Moment hierarchy for the spin-1/2 Heisenberg model on the body-centred tetragonal lattice, J = (0.4, 1)

Spins 1/2 sit on the infinite body-centred tetragonal lattice (square layers, each over the squares' centres of the last). Its 3D cell has one site (A), and A(0,0,1) is A shifted by (0,0,1) cells. Each cell's six bonds form two symmetry classes:
class 1, J₁ = 0.4: A–A(0,0,1), A–A(1,−1,0) (in a layer, making sheets)
class 2, J₂ = 1: A–A(1,0,0), A–A(0,1,0), A–A(1,0,1), A–A(0,1,1) (between layers, making a connected net)
H = Σ J Sᵢ·Sⱼ counts each bond once, with ħ = 1. Bound the ground-state energy per site, e.

Bounds and proved ranges are rounded outwards (lower ends down, upper ends up), and a tiny safety margin can shift even round values. Gaps and percentages come from the printed numbers.

Let c₁, c₂ be the means of ⟨S·S⟩ over each class. Then e = 0.8 c₁ + 4c₂. Squares give a first bound. Their four-spin terms cancel by S×S = iS, and an unbonded pair is given its extreme S·S.
Let S be A's spin, and L₁ the sum over A(0,0,1), A(0,0,−1), A(1,−1,0), A(−1,1,0) and L₂ the sum over A(1,0,0), A(−1,0,0), A(0,1,0), A(0,−1,0), A(1,0,1), A(−1,0,−1), A(0,1,1), A(0,−1,−1). For U = −4.5 S − 0.07 L₁ − 0.5 L₂ + iS×(0.15 L₁ + L₂) and V = 2.25 + S·(0.15 L₁ + L₂),
  0 ≤ U†·U + V² = 20.25 + 2.6115 S·L₁ + 16S·L₂ + 0.021775 L₁² + 0.295 L₁·L₂ + L₂².
On average S·L₁ = 4c₁, S·L₂ = 8c₂, L₁² ≤ 6, L₁·L₂ ≤ 4 + 16c₂ and L₂² ≤ 16 + 16c₁, so 26.446 c₁ + 132.72 c₂ ≥ −37.56065.
Multiplying by 0.03014 gives e ≥ −1.13208 + R, with the remainder R = 0.00292 c₁ − 0.00019 c₂ (rounded away from zero). Since c₁ ≥ −3/4 and c₂ ≤ 1/4, R ≥ −0.00224. So e ≥ −1.1344.

Any state bounds e from above. These repeat a unit along the given cell vectors, perhaps with commuting or disjoint gates on top, so that interval arithmetic can evaluate them on the infinite lattice.
optimized unit | repeated by | e ≤
two unentangled spins | (1,1,1) (1,−1,0) (0,0,1) | −0.8 + 10⁻⁶
two spins with 12 commuting gates exp(−iθSᶻSᶻ), one a bond, in local axes | (1,1,1) (1,−1,0) (0,0,1) | −0.9473
one 4-site cluster | (1,1,2) (1,1,0) (1,−1,0) | −0.8446
one 4-site cluster joined by one 4-site gate | (1,1,2) (1,1,0) (1,−1,0) | −0.8867

The matrix ⟨P†Q⟩ over any list of operators is positive semidefinite in every state. A ground state averaged over symmetries keeps its energy, so entries can be equated under translations and 16 point operations, and many vanish or coincide by spin symmetries and time reversal. Optimizing over the remaining entries, or moments, is a semidefinite program, whose dual certificate is verified in interval arithmetic. The list is centred on A, with 1 included, and reach is the sum of an operator's sites' distances from the centre, in bonds. For example, with A, A(0,0,1), A(1,0,0) as sites 0 to 2, the matrix's real part, summed over components, includes
P \ Q | S₀ | S₁ | S₂ | iS₀×S₁ | iS₀×S₂
S₀ | 3/4 | c₁ | c₂ | −c₁ | −c₂
S₁ | c₁ | 3/4 | ⟨S₁·S₂⟩ | c₁ | 0
S₂ | c₂ | ⟨S₁·S₂⟩ | 3/4 | 0 | c₂
iS₀×S₁ | −c₁ | c₁ | 0 | 3/8 − (1/2)c₁ | (1/2)⟨S₁·S₂⟩
iS₀×S₂ | −c₂ | 0 | c₂ | (1/2)⟨S₁·S₂⟩ | 3/8 − (1/2)c₂

rung | operators added (how many) | moments | e ≥ | relative gap to −0.9473 | uncertified c₁, c₂ | seconds
1 | Sᵢ to reach 1 (13) | 8 | −2.4001 | 153% | 0.750, −0.750 | <0.1
2 | Sᵢ to reach 2 (55) | 33 | −2.4001 | 153% | 0.750, −0.750 | <0.1
3 | Sᵢ·Sⱼ on bonds to reach 3 (120) | 184 | −1.2155 | 28% | 0.097, −0.323 | 0.2
4 | Sᵢ×Sⱼ on bonds to reach 3 (120) | 472 | −1.0245 | 8.1% | 0.219, −0.300 | 0.6
5 | rank-2 SᵢSⱼ on bonds to reach 3 (120) | 472 | −1.0245 | 8.1% | 0.219, −0.300 | 0.8
6 | products of spins two steps apart to reach 2 (252) | 1344 | −1.0024 | 5.8% | 0.218, −0.294 | 2
7 | Sᵢ to reach 3 (147); Sᵢ·Sⱼ on bonds to reach 4 (216); Sᵢ×Sⱼ on bonds to reach 4 (216); rank-2 SᵢSⱼ on bonds to reach 4 (216) | 2481 | −0.9943 | 5.0% | 0.216, −0.292 | 17
Rank 2 is the symmetric traceless part of the tensor product, and pairs two steps apart get all three products. Three-spin products live on connected triples, as Sᵢ(Sⱼ·Sₖ) and Sᵢ·(Sⱼ×Sₖ). The levels of an eight-arm star require 8c₂ ≥ −2.5, but rungs 1, 2 and 3 have −6.000, −6.000 and −2.584. Rung 4 has −2.400.

Starting from rung 6's −1.0024, each group of operators is either dropped or extended by one shell, and the extensions' gains were used to choose rung 7:
operators | e ≥ if dropped | next reach (how many) | moments | e ≥ if extended
Sᵢ | −1.0157 | 3 (147) | 1396 | −0.9948
Sᵢ·Sⱼ on bonds | −1.0026 | 4 (216) | 1709 | −1.0024
Sᵢ×Sⱼ on bonds | −1.0157 | 4 (216) | 2064 | −1.0018
rank-2 SᵢSⱼ on bonds | −1.0025 | 4 (216) | 2429 | −1.0024
products of spins two steps apart | −1.0245 | not run | – | –
three-spin products | absent | 2 (264) | 1344 | −0.9997
Dropping products of spins two steps apart costs most, 0.0221 or 40% of that rung's gap. Of the extensions that were run, that of Sᵢ gains most, 0.0076 or 14% of that rung's gap. Adding Sᵢ·Sⱼ on bonds gained 1.1846 at first, but only 0.0002 of that is lost by dropping them now.

Rung 7 raises the −1.1344 worked out above to −0.9943, with a separate certificate that isn't printed. So −0.9943 ≤ e ≤ −0.9473, which is 0.1473 to 0.1943 below the unentangled state's −0.8. Diagonalizing 15 sites with periods (2,1,1) (2,−2,1) (1,−2,−2) gives an uncertified −0.6621, which the upper bound rules out for the infinite lattice. Minimizing and maximizing a mean under rung 6 and e ≤ −0.9473 bounds it too.
symmetry-averaged mean | rung 7, uncertified | best trial state | proved range
c₁ | 0.216 | 0.229 | 0.128 to 0.248
c₂ | −0.292 | −0.283 | −0.296 to −0.262
S·S on A–A(1,1,1) (2 steps) | 0.228 | not run | ≥ 0.137
S·S on A–A(1,−1,1) (2 steps) | 0.204 | not run | 0.092 to 0.247
S·S on A–A(2,1,1) (3 steps) | −0.213 | not run | −0.294 to −0.056
S·S on A–A(2,−1,−1) (3 steps) | −0.200 | not run | −0.314 to 0.036

At other values of the spin S, rung 6 and a state with commuting gates, its repeating unit and angles chosen afresh for each row, give these bounds, beside the rung's uncertified means, all divided by S²:
S | e/S² ≥ | e/S² ≤ | relative gap | c₁ | c₂ | S·S on A–A(1,1,1)
1 | −3.5883 | −3.4865 | 2.9% | 0.94 | −1.08 | 0.96
3/2 | −3.4543 | −3.3891 | 1.9% | 0.96 | −1.06 | 0.97
2 | −3.3889 | −3.3411 | 1.4% | 0.97 | −1.04 | 0.98
5/2 | −3.3502 | −3.3125 | 1.1% | 0.98 | −1.03 | 0.98
3 | −3.3246 | −3.2935 | 0.94% | 0.98 | −1.03 | 0.99